Stark shift of 2-chloroaniline at 5 kV/cm

Treat 2-chloroaniline (SMILES Nc1ccccc1Cl) as a rigid rotor with principal axes a, b and c, ignoring nuclear spin and any torsion or inversion (whose tunnelling can average away a component of a real dipole). Its calculated dipole (B3LYP/def2-SVPD) is 0.89 D along the a axis, 1.46 D along the b axis and 0.73 D along the c axis. With no angular momentum about the field, a state is a function of the field's direction n = (x, y, z) in the frame (a, b, c). In GHz, with its rounded rotational constants, a coupling of 0.5034 per D·kV/cm and L = −i n×∇ on the unit sphere,

H = 2.92 L_x² + 1.53 L_y² + L_z² − 2.24x − 3.67y − 1.84z.

Bound its lowest eigenvalue E, and how well 5 kV/cm orients the dipole. All claims are about this model, not about experiment.

Bounds, including derived ones and any figure marked "at least", are rounded outwards (lower ones down, upper ones up), and the field term's minimum is rounded down. Gaps and percentages come from the printed bounds.

The field term alone gives E ≥ −4.67677. To use the kinetic energy, take Barta's bound E ≥ min Hψ/ψ with ψ = exp(k·n). The linear part of this local energy is (2.53k_x − 2.24)x + (3.92k_y − 3.67)y + (4.45k_z − 1.84)z, and the rest is −2.92(n×k)_x² − 1.53(n×k)_y² − (n×k)_z². Cancelling the linear part, with k ≈ (0.885, 0.936, 0.413), proves E ≥ −4.22. The better choice k = (0.47, 0.57, 0.266) has

Hψ/ψ ≈ −1.0509x − 1.4356y − 0.6563z − 0.4332x² + 0.5358xy + 0.3826xz − 0.4275y² + 0.8855yz − 1.2867z².

Add 1.482(x² + y² + z² − 1), which is zero, and complete the squares:

1.049(x + 0.2554y + 0.1824z − 0.501)² + 0.9861(y + 0.3994z − 0.5918)² + 0.003102(z + 0.2532)² − 2.0908.

Done in exact fractions, this gives E ≥ −2.091.

From above, k = (0.63, 0.74, 0.34) has |⟨n⟩| = coth 2|k| − 1/(2|k|) = 0.547458, with |k| = 1.02961, and energy (0.547458/1.02961)(1.265·0.63² + 1.96·0.74² + 2.225·0.34² − 2.24·0.63 − 3.67·0.74 − 1.84·0.34). Hence E ≤ −1.552.

For a convergent ladder, keep the spherical harmonics up to J, and within the rest replace the field term by its minimum, about −4.67677. That lowers H and leaves only shell J + 1 coupled; higher shells lie above 1(J + 2)(J + 3) − 4.67677. At J = 0 the coupled levels solve E = −2.24²/[3(−2.147 − E)] − 3.67²/[3(−0.757 − E)] − 1.84²/[3(−0.227 − E)], and the bound is the least of all these.

J | lower | Ritz (upper) | gap/|E| | time
0 | −3.4 | 0 | 216% | 5 ms
1 | −1.67 | −1.44 | 15% | 7 ms
2 | −1.5718 | −1.5675 | 0.27% | 7 ms
3 | −1.570732 | −1.570695 | 0.0024% | 6 ms
4 | −1.5707255 | −1.5707252 | 1.9×10⁻⁵% | 9 ms

So the exponentials miss E by 33% from below and 1.2% from above, and the ladder passes them at J = 1 and J = 2. Second-order perturbation theory, −(2.24²/2.53 + 3.67²/3.92 + 1.84²/4.45)/3 = −2.060, is too low by at least 0.48. Harmonic libration about the field, with quanta 3.207 and 4.916, gives half their sum less 4.67677, or −0.615, too high by at least 0.95. Taken alone, the dipole along a gives [−0.57019, −0.57018], the dipole along b gives [−0.97866, −0.97865] and the dipole along c gives [−0.24406, −0.24405]; their sum is too low by at least 0.22.

E is concave in the field, and its slope against the relative field is −√(2.24² + 3.67² + 1.84²)⟨cos⟩, for the angle between dipole and field. At 4.95 and 5.05 kV/cm it is at least −1.54511 and −1.59646, against at most −1.57072 midway. So (−1.54511 + 1.57072)/0.01 ≤ √(2.24² + 3.67² + 1.84²)⟨cos⟩ ≤ (−1.57072 + 1.59646)/0.01, and for 2-chloroaniline ⟨cos⟩ lies in [0.5476, 0.5504]. The last Ritz state has ⟨n⟩ = (0.339, 0.402, 0.181), uncertified, for a dipole along (0.479, 0.785, 0.393). The next eigenvalue of this H, 2.53 above E without a field, lies in [2.022091, 2.022096] by the last row's matrices, which is 3.59281 to 3.59283 above it.

Gaps and ratios use the printed bounds unless stated. Intermediate decimals and uncertified values are each rounded from full precision. The comparisons with E use the table's best bounds, which are tighter than the worked exponentials'.